Lower bounds from smaller clusters, for t d d̄ K⁻

Four point charges move in continuous three-dimensional space, with H = Σ pᵢ²/2mᵢ + Σᵢ<ⱼ qᵢqⱼ/rᵢⱼ and ħ = 1. Particles 1 to 4 are t, d, d̄, K⁻, with charges +1, +1, −1, −1 and masses 26.58, 17.75, 17.75, 4.672 in muon masses, so that energies are in muonic hartree. Only Coulomb forces act, and nothing decays. E is the bottom of the spectrum, at zero total momentum. Labels such as 13 name groups of particles. Bound E by splitting H.

Bounds are rounded outwards (lower ones down, upper ones up), with the hydrogen molecules' inverse masses and each ν in the sums over pairs rounded down. Gaps, and percentages of them, come from the printed numbers.

If H is split into pieces, E is at least the sum of their ground energies. An attraction −g/r with kinetic energy νk²/2, where the momentum k is conjugate to the separation, has the ground energy −g²/(2ν). An isolated pair has ν = 1/mᵢ + 1/mⱼ:
attracting pairs | g | ν | energy alone
13 | 1 | 1/26.58 + 1/17.75 | −5.321
14 | 1 | 1/26.58 + 1/4.672 | −1.987
23 | 1 | 1/17.75 + 1/17.75 | −4.438
24 | 1 | 1/17.75 + 1/4.672 | −1.849

Drop the repulsions (12, 34) and divide each particle's kinetic energy equally among its attractions. Rounded down, the pairs get ν₁₃ = 0.04698; ν₁₄ = 0.1258; ν₂₃ = 0.05633; ν₂₄ = 0.1351, so E ≥ −½[1/0.04698 + 1/0.1258 + 1/0.05633 + 1/0.1351] ≥ −27.195. Better, particle 1 gives all to 13; 2 gives all to 23; 3 gives 0.67 to 13 and 0.33 to 23; 4 gives 0.5 to 14 and 0.5 to 24. Then ν₁₃ = 0.07536; ν₁₄ = ν₂₄ = 0.1070; ν₂₃ = 0.07492, and E ≥ −½[1/0.07536 + 2 × 1/0.1070 + 1/0.07492] ≥ −22.655.

At zero total momentum p₁ can be eliminated, and any combination Σcₙpₙ with cⱼ − cᵢ = 1 (and c₁ = 0) is conjugate to the separation of i and j. A semidefinite program picks
k₁₃ = 0.62p₂ + p₃ + 0.4p₄, ν₁₃ = 0.0826
k₁₄ = 0.21p₂ + 0.12p₃ + p₄, ν₁₄ = 0.1481
k₂₃ = −0.7p₂ + 0.3p₃ − 0.22p₄, ν₂₃ = 0.0939
k₂₄ = −0.25p₂ − 0.06p₃ + 0.75p₄, ν₂₄ = 0.1519
To three decimals, Σνk² is 0.094p₂² + 0.094p₃² + 0.251p₄² + 0.075p₂·p₃ + 0.075p₂·p₄ + 0.076p₃·p₄, and twice the kinetic energy is 0.094p₂² + 0.094p₃² + 0.252p₄² + 0.075p₂·p₃ + 0.075p₂·p₄ + 0.075p₃·p₄. Unrounded, the latter minus the former is positive semidefinite. So E ≥ −½[1/0.0826 + 1/0.1481 + 1/0.0939 + 1/0.1519] ≥ −18.046.

A triple can also keep part of a repulsion. Each takes a positive part of the kinetic form, which fixes its three ν (rounded here, with their shares of the isolated values; the rest of each is spent in triples that lack that pair). Its energy is at least inf (hφ)/φ for its Hamiltonian h and any φ > 0 (Barta). Here log φ is a polynomial of 255 terms in compactified distances, and Bernstein expansions verify the infimum. With optimized shares:
134: potential −0.38/r₁₃ − 0.63/r₁₄ + 0.57/r₃₄, with ν₁₃ = 0.03731 (40%), ν₁₄ = 0.09752 (39%), ν₃₄ = 0.03273 (12%). Its pair 14 alone would have −2.035, and the triple is above −2.0497.
234: potential −0.3/r₂₃ − 0.55/r₂₄ + 0.43/r₃₄, with ν₂₃ = 0.03953 (35%), ν₂₄ = 0.10985 (41%), ν₃₄ = 0.02893 (11%). Its pair 24 alone would have −1.377, and the triple is above −1.3858.
123: potential −0.62/r₁₃ − 0.7/r₂₃ + 0.76/r₁₂, with ν₁₃ = 0.05615 (60%), ν₂₃ = 0.07158 (64%), ν₁₂ = 0.01226 (13%). Its pair 13 alone would have −3.423, and the triple is above −3.4581.
124: potential −0.37/r₁₄ − 0.45/r₂₄ + 0.24/r₁₂, with ν₁₄ = 0.1253 (50%), ν₂₄ = 0.1338 (49%), ν₁₂ = 0.0015 (1.6%). Its pair 24 alone would have −0.7567, and the triple is above −1.0982.
So E ≥ −2.0497 − 1.3858 − 3.4581 − 1.0982 ≥ −7.992.

Alternatively, keep all six forces. At each distance R of its nuclei, a hydrogen molecule's electrons lie above the clamped curve W(R), which includes 1/R and is bounded below separately. Let −ε(s) be the resulting lower bound on the nuclear motion sk²/2 + W, so that ε(0) = 1.1746. Let 3 and 4 play the molecule's electrons, with an inverse mass of at least a = 0.05633, and keep only the relative motion of 1 and 2, whose inverse masses, rounded down, add up to ν = 0.09395. Scaling gives s = ν/a ≥ 1.6, and E ≥ −ε/a = −1.0118/0.05633 ≥ −17.963. Better, give a share θ of the whole potential to this molecule, with a = 0.05633, and the rest to a second, of opposite charges, in which 1 and 2 play the electrons, with inverse mass b = 0.03762. What is left lets the nuclei vibrate with s = (0.09395 − 2b)/a ≥ 0.33 and (0.27033 − 2a)/b ≥ 4.1. So E ≥ −1.0380θ²/a − 1.0118(1 − θ)²/b, whose maximum, near θ = 0.593, is at least −10.936. The value ε = 1.0118 isn't set by the well, but is all that is proved about W beyond R = 170.

From above, 200 correlated Gaussians give E ≤ −7.203, in ball arithmetic. Relative to that energy:
pieces | E ≥ | gap | seconds
pairs, equal shares | −27.195 | 278% | –
pairs, tuned shares | −22.655 | 215% | –
pairs, mixed momenta | −18.046 | 151% | 0.03
triples | −7.992 | 11% | 87
one hydrogen molecule | −17.963 | 149% | –
two hydrogen molecules | −10.936 | 52% | –
Thus −7.992 ≤ E ≤ −7.203, from the row for triples. Triples close 93% of the gap that pairs leave.

The rest is uncertified. The triples' own trial energies add up to −7.929, so up to about 8.0% of their gap comes from bounding them, and the rest from the splitting. With the repulsions dropped, the best triples would give about −17.5. In the Gaussian state the repulsion is 2.41 (12) and 2.01 (34), or 41% of the pairs' gap of 10.843. Each triple's mean in that state exceeds its bound. The last column is the loss, relative to |E|, of the best splitting without that triple and its copies.
triple | mean | excess, over all copies | loss without it
134 | −1.8388 | 0.2109 | 18%
234 | −1.1374 | 0.2484 | 13%
123 | −3.3300 | 0.1281 | 47%
124 | −0.8974 | 0.2008 | 9.9%

The relaxations' optimal ⟨1/r⟩, beside the Gaussian state's:
pairs | coupling | pairs' optimum | triples' optimum | Gaussians
12 | +1 | dropped | 2.5 | 2.41
13 | −1 | 12.1 | 8.0 | 9.79
14 | −1 | 6.75 | 3.3 | 2.20
23 | −1 | 10.6 | 5.4 | 3.26
24 | −1 | 6.58 | 3.5 | 3.58
34 | +1 | dropped | 1.8 | 2.01